Covering a molecule with small reduced density matrices: one B=C bond and one C–Cl σ bond of the molecule NB=CCl

The molecule CH₃BClN (SMILES NB=CCl). Bond lengths in Å: B–C 1.39; C–Cl 1.76. We keep 6 electrons in 6 localized RHF/6-31G orbitals, and freeze the other 32. Filled in the mean field: 1 = σ(B–C), 2 = σ(C–Cl), 3 = π(B–C). Empty: 4 = π*(B–C), 5 = σ*(C–Cl), 6 = σ*(B–C).

H = Σ h_pq E_pq + ½ Σ (pq|rs)(E_pq E_rs − δ_qr E_ps), where E_pq = a_p†a_q + b_p†b_q, and a and b annihilate up and down electrons. Our bounds are for this finite model, defined by these rounded integrals, with h_pq = h_qp, (pq|rs) = (qp|rs) = (rs|pq) and all others zero. Repulsion integrals under 8 were replaced by their mean field. All energies are in millihartree.
h11 = −3134, h22 = −2769, h33 = −2406, h44 = −1972, h55 = −2152, h66 = −1850, h12 = −129, h15 = −33, h16 = 280, h25 = −400, h26 = 43, h34 = 297, h56 = 48
(11|11) = 692, (11|22) = 371, (11|33) = 490, (11|44) = 466, (11|55) = 419, (11|66) = 631, (22|22) = 594, (22|33) = 358, (22|44) = 321, (22|55) = 538, (22|66) = 372, (33|33) = 447, (33|44) = 420, (33|55) = 386, (33|66) = 474, (44|44) = 443, (44|55) = 349, (44|66) = 471, (55|55) = 549, (55|66) = 422, (66|66) = 620
(12|12) = 17, (13|13) = 69, (14|14) = 25, (15|15) = 29, (16|16) = 125, (23|23) = 16, (24|24) = 11, (25|25) = 137, (26|26) = 12, (34|34) = 115, (35|35) = 17, (36|36) = 27, (45|45) = 16, (46|46) = 39, (56|56) = 24
(11|15) = −16, (11|16) = −48, (11|25) = 117, (11|26) = −20, (11|34) = −33, (22|12) = 26, (22|15) = 35, (22|16) = −70, (22|25) = 8, (22|34) = −93, (33|16) = −45, (33|25) = 97, (33|26) = −8, (33|34) = −57, (44|25) = 84, (44|26) = −10, (55|12) = 21, (55|15) = 26, (55|16) = −97, (55|25) = 56, (55|34) = −110, (66|15) = −14, (66|16) = −47, (66|25) = 119, (66|26) = −14, (66|34) = −32
(12|15) = 20, (12|16) = −11, (12|25) = 11, (12|34) = −11, (12|56) = −13, (13|23) = 13, (13|24) = −14, (13|35) = 10, (13|45) = −14, (13|46) = 47, (14|23) = −8, (14|36) = 25, (15|26) = −10, (15|34) = −10, (15|56) = −19, (16|25) = −44, (16|34) = 90, (16|56) = −12, (23|24) = −12, (23|35) = 15, (23|45) = −14, (24|35) = −12, (24|45) = 12, (24|46) = −9, (25|34) = −43, (26|34) = −8, (26|56) = 15, (34|56) = −11, (35|45) = −15, (45|46) = −9

We want to raise a lower bound on the energy E of the lowest singlet by treating small clusters of orbitals exactly. Which clusters should they be, and how much does it matter that they agree where they overlap? The variational 2-RDM (two-electron reduced density matrix) lower bound, or bootstrap, is a semidefinite program. Its unknowns are the one- and two-body moments (expectation values), and it minimizes ⟨H⟩ under conditions that the true state meets. The moments that it finds, the minimizer, need not be those of any state. They can be taken real, and averaged over spin rotations and the changes of orbitals' signs that leave H unchanged. We start with the sum rules ⟨N⟩ = 6, ⟨E_pq N⟩ = 6⟨E_pq⟩ and ⟨S²⟩ = 0, and with ⟨O†O⟩ ≥ 0 for every O that removes two electrons (the P condition), adds two (Q) or moves one (G). At each step we try several further conditions, and keep the cheapest that gains at least half as much as the best.

For orbital 1, say, α1 = a1†a1, β1 = b1†b1, α1′ = 1 − α1, n1 = E11, m1 = 2 − n1, S1 is its spin, and z1, s1 and d1 project on zero, single and double occupation. A configuration lists the number of electrons in each orbital. The upper bound comes from a trial state, here the lowest singlet eigenvector, at −10268.415. Its main configurations, with their weights rounded down, are 222000 95.7%, 220200 2.0%, 202020 0.79%, 121101 0.63%, 211110 0.23%, 022002 0.19%. Numbers are computed in floating point unless they are called proved. Proved bounds are rounded outwards. Unproved energies and gains can be off by 1 in their last digit, as we round them so that they add up. Working uses the printed numbers, an expectation value given without working uses the unrounded moments, and a 0 may be a small number rounded.

Step 1. P, Q and G give −10272.185, which leaves a gap of 3.770. We show a few of the moments, rounded, in units of 10⁻⁴. We mostly pick ones that differ a lot from the trial state's, or that a test below depends on.
moment | meaning | trial state | minimizer
d5 | σ*(C–Cl) doubly occupied | 88 | 107
z1 | σ(B–C) empty | 25 | 36
m1m2 | holes in σ(B–C) times holes in σ(C–Cl) | 13 | 78
n4n5 | electrons in π*(B–C) times electrons in σ*(C–Cl) | 38 | 106
S1·S4 | spin correlation of σ(B–C) and π*(B–C) | 16 | 28
S4·S5 | spin correlation of π*(B–C) and σ*(C–Cl) | −15 | −24
E41E63 | electrons from σ(B–C) to π*(B–C) and from π(B–C) to σ*(B–C) | 60 | −114
Against the trial state, the minimizer changes the terms of H that move no electrons by +5.13. Among the others, it saves most on moving two electrons from σ(B–C) and π(B–C) to π*(B–C) and σ*(B–C) (−2.14), then a pair from σ(C–Cl) to σ*(C–Cl) (−1.81), then a pair from σ(B–C) to σ*(B–C) (−1.19).
With K = n4 + n5 + n6 electrons excited, ⟨K(K − 1)⟩/⟨K⟩ would be 1 for double excitations alone. It is 1.04 in the trial state and 1.35 in the minimizer, whose excitations come in larger bunches.

Erdahl's T1 condition is ⟨O†O + OO†⟩ ≥ 0 for any sum O of products of three annihilators. The three-body terms cancel. T2 is like T1, but for products of a creator followed by two annihilators. The negative eigenvalues of the whole T1 matrix, over spin orbitals, add up to −732 in those units, with most weight on products of the orbitals 235 (12%), 146 (10%), 245 (9%) and 136 (8%). Those of T2 add up to −3326, led by 1†25 (3%), 4†25 (3%), 5†25 (3%) and 5†35 (3%).

To find the numbered tests, we scan thousands of simple inequalities at the minimizer, and pick a few that it breaks, favouring short ones with a large estimated gain.

(1) W = 2 S4·S5 + S2·S5 vanishes unless σ*(C–Cl) has an unpaired electron. If only orbital 4 has one too, W ≥ −3/2, and if only 2 has, W ≥ −¾. If both have, W is ¾ in the quartet and −¾ ± ½√3 in the doublets. So, rounding down, W ≥ −(13/8) s5.
⟨(13/8) s5 + 2 S4·S5 + S2·S5⟩ = (13/8)(23) + 2(−24) + (−11) ≈ −21.6, which is impossible. The trial state gives 14.5.

(2) The spin of π*(B–C) can couple to σ(B–C) only while that holds one electron, and S1·S4 is −¾ in a singlet and ¼ in a triplet. So S1·S4 ≤ ¼ s1.
⟨¼ s1 − S1·S4⟩ = ¼(70) − 28 = −10.5, which is impossible. The trial state gives 3.3.

We can ask that a few orbitals have a positive reduced density matrix, with only the electron numbers and spins that the other orbitals can complete. Its higher moments are new unknowns, shared with any other condition on those orbitals.
A condition's cost is its number of Lagrange multipliers: one for an equation or inequality, and r(r + 1)/2 for each spin block with r rows, which makes 2034 for P, Q and G. Its least eigenvalue is that of its matrix at the current minimizer, in the moments' units, with a row for each distinct product of operators. Its gain is the rise in the bound when we add it and solve again. A density matrix has a row for each allowed state. Higher moments are chosen to make the least eigenvalue as large as possible, even where kept conditions share them.
We rank the small sets of orbitals by an estimate of their gain, and try the leading ones and a few others. Once we have kept two sets of four orbitals, we rank only sets of three, and try a set of four only if a test points to it or it was a runner-up in the last step.
condition | cost | least eigenvalue | gain
density matrix of {1,4} | 15 | −5.2 | 0.066
density matrix of {1,2,4} | 105 | −1.3 | 0.067
density matrix of {1,2,5} | 105 | −0.84 | 0.384
density matrix of {1,4,6} | 105 | −1.4 | 0.317
density matrix of {1,5,6} | 105 | −0.70 | 0.285
density matrix of {2,4,5} | 105 | −0.51 | 0.269
density matrix of {1,2,5,6} | 860 | −0.90 | 1.854
density matrix of {2,3,4,5} | 860 | −0.64 | 1.092
We keep the density matrix of {1,2,5,6}, and the gap falls to 1.916.

T2′ extends T2 by letting each of its two squares add its own single annihilators, on any of the same orbitals, to O. Braces limit O to some orbitals. Doublet or quartet limits O to that spin. An independent density matrix keeps its higher moments to itself, which matters only if it has two or more orbitals in common with another. Three-positivity is ⟨O†O⟩ ≥ 0 for every O with terms of degree one and three, with the three-body moments as new unknowns.
How much of that density matrix was needed? Each of these follows from it, and is tried in its place.
condition | cost | least eigenvalue | gain | part of its gain
T1 on {1,2,5,6} | 220 | −19 | 0.769 | 41%
quartet T2 on {1,2,5,6} | 300 | −15 | 0.375 | 20%
density matrices of {1,2,5}, {1,2,6}, {1,5,6} and {2,5,6} | 420 | −1.1 | 0.794 | 43%
independent density matrices of {1,2,5}, {1,2,6}, {1,5,6} and {2,5,6} | 420 | – | 0.695 | 37%
T2′ on {1,2,5,6} | 2928 | −35 | 1.542 | 83%
T1 on {1,2,5,6} plus T2′ on {1,2,5,6} | 3148 | – | 1.549 | 84%
three-positivity on {1,2,5,6} | 5732 | −25 | 1.770 | 95%

Step 2.
moment | meaning | trial state | minimizer
z3 | π(B–C) empty | 212 | 248
m3n4 | holes in π(B–C) times electrons in π*(B–C) | 937 | 1042
m3n5 | holes in π(B–C) times electrons in σ*(C–Cl) | 46 | 106
n4n5 | electrons in π*(B–C) times electrons in σ*(C–Cl) | 38 | 104
E43² | a pair from π(B–C) to π*(B–C) | −2834 | −2929
⟨K(K − 1)⟩/⟨K⟩ is 1.27, against 1.04 in the trial state.

(3) This tests the amplitude for moving a pair from π*(B–C) to σ*(C–Cl) with the T1 operators u = a3a4b4 and v = a3a5b5, writing (u,v) for ⟨u†v + vu†⟩.
(u,u) = ⟨α3α4β4 + α3′α4′β4′⟩ = ⟨½ m3 + d4 − ½ m3n4⟩ = ½(559) + 236 − ½(1042) = −5.5, which is already impossible
(v,v) = ⟨α3α5β5 + α3′α5′β5′⟩ = ⟨½ m3 + d5 − ½ m3n5⟩ = ½(559) + 96 − ½(106) = 322.5
(u,v) = ⟨a5†b5†b4a4⟩ = ⟨½ E54²⟩ = ½(80) = 40
For O = 8u − v, (O,O) = 64(−5.5) + 322.5 − 16(40) = −669.5, which is impossible. The trial state gives 277.

(4) The spin of π(B–C) can't pair fully with σ(B–C) and π*(B–C) at once. They have spin j ≤ 1, and its product with a spin ½ is at least −(j + 1)/2. So S3·(S1 + S4) ≥ −s3.
⟨s3 + S1·S3 + S3·S4⟩ = 64 + (−32) + (−44) = −12, which is impossible. The trial state gives 19.1.

condition | cost | least eigenvalue | gain if independent | gain
density matrix of {1,3,4} | 105 | −1.1 | – | 0.142
density matrix of {3,4,5} | 105 | −0.78 | – | 0.172
density matrix of {3,4,6} | 105 | −1.1 | – | 0.129
density matrix of {1,3,4,6} | 860 | −0.57 | 0.552 | 0.562
density matrix of {2,3,4,5} | 860 | −0.74 | 0.624 | 0.641
We keep the density matrix of {2,3,4,5}, and the gap falls to 1.275.

Step 3. The unit is now 10⁻⁵.
moment | meaning | trial state | minimizer
d6 | σ*(B–C) doubly occupied | 233 | 275
n4 | electrons in π*(B–C) | 5239 | 5534
m3n4 | holes in π(B–C) times electrons in π*(B–C) | 9367 | 10118
S3·S6 | spin correlation of π(B–C) and σ*(B–C) | 161 | 199
E61² | a pair from σ(B–C) to σ*(B–C) | −9145 | −9729

The negative eigenvalues of T1 add up to −1592, led by 346 (11%), 134 (11%), 136 (9%) and 146 (7%). Those of T2 add up to −7673, led by 4†34 (7%), 3†34 (7%), 3†14 (5%) and 1†34 (4%).

(5) The spin of π(B–C) can couple to σ*(B–C) only while that holds one electron. So S3·S6 ≤ ¼ s6.
⟨¼ s6 − S3·S6⟩ = ¼(731) − 199 = −16.25, which is impossible. The trial state gives 27.5.

condition | cost | least eigenvalue | gain if independent | gain
density matrix of {3,6} | 15 | −8.1 | – | 0.006
density matrix of {1,3,4} | 105 | −7.0 | 0.060 | 0.063
density matrix of {1,3,5} | 105 | 2.4 | 0.000 | 0.000
density matrix of {1,4,6} | 105 | −3.9 | 0.041 | 0.083
density matrix of {3,4,6} | 105 | −6.5 | 0.082 | 0.084
density matrix of {1,3,4,6} | 860 | −4.4 | 0.577 | 0.590
We keep the density matrix of {1,3,4,6}, and the gap falls to 0.685.

In one more step we solve with 3 conditions, but the one that we would keep narrows the gap by under 1%. We stop without it.

These three additions cost 2580. Leaving out each addition in turn would lose 1.520, 0.669 and 0.590. For comparison, P, Q and G would leave 2.567 with the density matrices of all triples at a cost of 2100, or 0.854 with all of T1 at a cost of 2695, or 0.091 with all of T2′ at a cost of 30201.

For the conditions that we kept, the Lagrange multipliers write H as a constant plus terms with nonnegative expectation values (a sum-of-squares certificate, too long to print). Rounding them and the trial state, checking in exact arithmetic and rounding the result outwards proves −10269.101 ≤ E ≤ −10268.415.
Evaluating the certificate in the trial state shows where the remaining gap is, rounded so as to add up: 0.026 in P, 0.048 in Q, 0.464 in G, 0.043 in the density matrix of {1,2,5,6}, 0.031 in the density matrix of {2,3,4,5} and 0.073 in the density matrix of {1,3,4,6}.